Enclosing the natural occupation numbers of phosphine

Phosphine, PH₃, has three equal bonds from P, spaced evenly about the z axis at the polar angle ∠HPz, one of them in the yz plane. It has P–H = 1.43 Å and ∠HPz = 57°. Ĥ is the Coulomb Hamiltonian of 8 electrons (10 more are frozen) in 8 orbitals: 4a₁² 2e⁴ 5a₁² of Hartree–Fock (RHF) in cc-pVDZ, and the span of their 4 most occupied MP2 natural virtuals. Its rounded integrals define a finite-basis problem, not the continuum one. Energies are in mEh, with totals counted from E(RHF) = −342.470 Eh. The Fock levels are 4a₁ −853 (63% on P), 2e −515 (59% on H), 5a₁ −387 (86% on P), 3e 317 (60% on P), 6a₁ 518 and 7a₁ 630. Percentages are uncertified weights of orbitals on sets of like atoms and, below, of vectors in excitations i → a of the RHF determinant (only the largest are listed).

ψ is the lowest of 924 ¹A′ states (in Cs), and n₁ ≥ … ≥ n₈ are the eigenvalues of its spin-summed one-electron density matrix. Given sharp floors L under its energy and β under the next level, bound them from the energies E and occupations of trial states φ: the normalized Møller–Plesset wavefunctions through a given order. Bounds are rounded outwards. Widths are taken from the printed bounds; other table entries, intermediate steps and diagnostics use unrounded values.

As an exception, sums of occupations come from their rounded bounds. The margin (±) from Weyl's inequality is rounded up.

The second ¹A′ level (85% 5a₁ → 3e), rounded down, is β = 361. A verified Cholesky factorization of Ĥ − β plus a rank-one term proves that only ψ lies below it (this step needs the whole matrix, and is not timed below). A converged Temple bound gives L ≈ −59.550. By Eckart, the angle between φ and ψ has sin²θ ≤ (E − L)/(β − L). Half of any orbital's occupation is a probability, sin²α, and no measurement separates two states by more than their angle, so α moves by at most θ. By min–max this holds for each n_k.

Order 2 lies 1.0721 above L, so θ ≤ arcsin √(1.0721/420.550) ≈ 0.05052. Its n₅ = 0.0253 has α = 0.1126, so ψ's lies between 2 sin²(0.1126 − θ) and 2 sin²(0.1126 + θ), in [0.007, 0.053]. Its n₄ = 1.9696 has α = 1.4472, so ψ's lies between 2 sin²(1.4472 − θ) and 2 sin²(1.4472 + θ), in [1.940, 1.990]. Weyl's inequality with the trace distance gives only n₅ = 0.0253 ± 0.101, which does not even prove it positive. The last column divides by the uncertified true n₅ = 0.0323.
φ | dimension | ms to find φ | E − L | θ ≤ | true θ (uncertified) | n₄ of φ | of ψ | n₅ of φ | of ψ | width/n₅
RHF | 1 | <0.1 | 59.5 | 0.386 | 0.22 | 2 | [1.716, 2] | 0 | [0, 0.284] | 8.8
order 1 | 87 | 0.4 | 6.57 | 0.126 | 0.078 | 1.9814 | [1.903, 2] | 0.0152 | [0, 0.090] | 2.8
order 2 | 625 | 0.7 | 1.07 | 0.0506 | 0.032 | 1.9696 | [1.940, 1.990] | 0.0253 | [0.007, 0.053] | 1.4
order 3 | 913 | 1 | 0.199 | 0.0218 | 0.014 | 1.9651 | [1.952, 1.976] | 0.0295 | [0.019, 0.041] | 0.68
order 4 | 924 | 1 | 0.0388 | 0.00961 | 0.0062 | 1.9634 | [1.958, 1.969] | 0.0312 | [0.0266, 0.0362] | 0.30
order 6 | 924 | 2 | 0.00153 | 0.00192 | 0.0012 | 1.9626 | [1.9615, 1.9637] | 0.0321 | [0.0311, 0.0332] | 0.065
order 8 | 924 | 2 | 6.04×10⁻⁵ | 0.000380 | 0.00024 | 1.9624 | [1.96223, 1.96265] | 0.0323 | [0.03209, 0.03248] | 0.012

With order 8's θ ≤ 0.000380:
occupation | φ's natural orbital | in φ | α | in ψ
n₁ | 100% 4a₁ | 1.99123 | 1.50454 | [1.99113, 1.99134]
n₂, n₃ | 100% 2e | 1.97621 | 1.46151 | [1.97604, 1.97638]
n₄ | 100% 5a₁ | 1.96244 | 1.43333 | [1.96223, 1.96265]
n₅, n₆ | 100% 3e | 0.03228 | 0.12739 | [0.03209, 0.03248]
n₇ | 100% 6a₁ | 0.01748 | 0.09363 | [0.01734, 0.01763]
n₈ | 100% 7a₁ | 0.01186 | 0.07707 | [0.01174, 0.01198]

The weak occupations, from n₅ on, add up to [0.0932, 0.0946], while 8 less the others gives [0.0932, 0.0946]. Between 0.02 and 1.98, a common rule for choosing active orbitals, lie n₂ to n₆, and provably no others. Lowering L by 0.1 would widen n₅ to [0.024, 0.041], by 1 to [0.012, 0.062] and by 10 to [0, 0.154].

Varying P–H, with new orbitals, order 8 gives:
P–H | E − L | β − L | θ ≤ | n₄ of φ | of ψ | n₅ of φ | of ψ
1.43 Å | 6.04×10⁻⁵ | 421 | 0.000380 | 1.9624 (5a₁) | [1.96223, 1.96265] | 0.0323 (3e) | [0.03209, 0.03248]
1.70 Å | 0.000580 | 336 | 0.00132 | 1.9479 (5a₁) | [1.9470, 1.9488] | 0.0531 (3e) | [0.0522, 0.0540]
1.90 Å | 0.00298 | 273 | 0.00331 | 1.9219 (5a₁) | [1.9193, 1.9245] | 0.0810 (3e) | [0.0784, 0.0837]
2.30 Å | 0.0624 | 162 | 0.0197 | 1.8129 (2e) | [1.789, 1.836] | 0.1909 (6a₁) | [0.168, 0.215]

So n₅ rises at each step from 1.43 Å to 2.30 Å.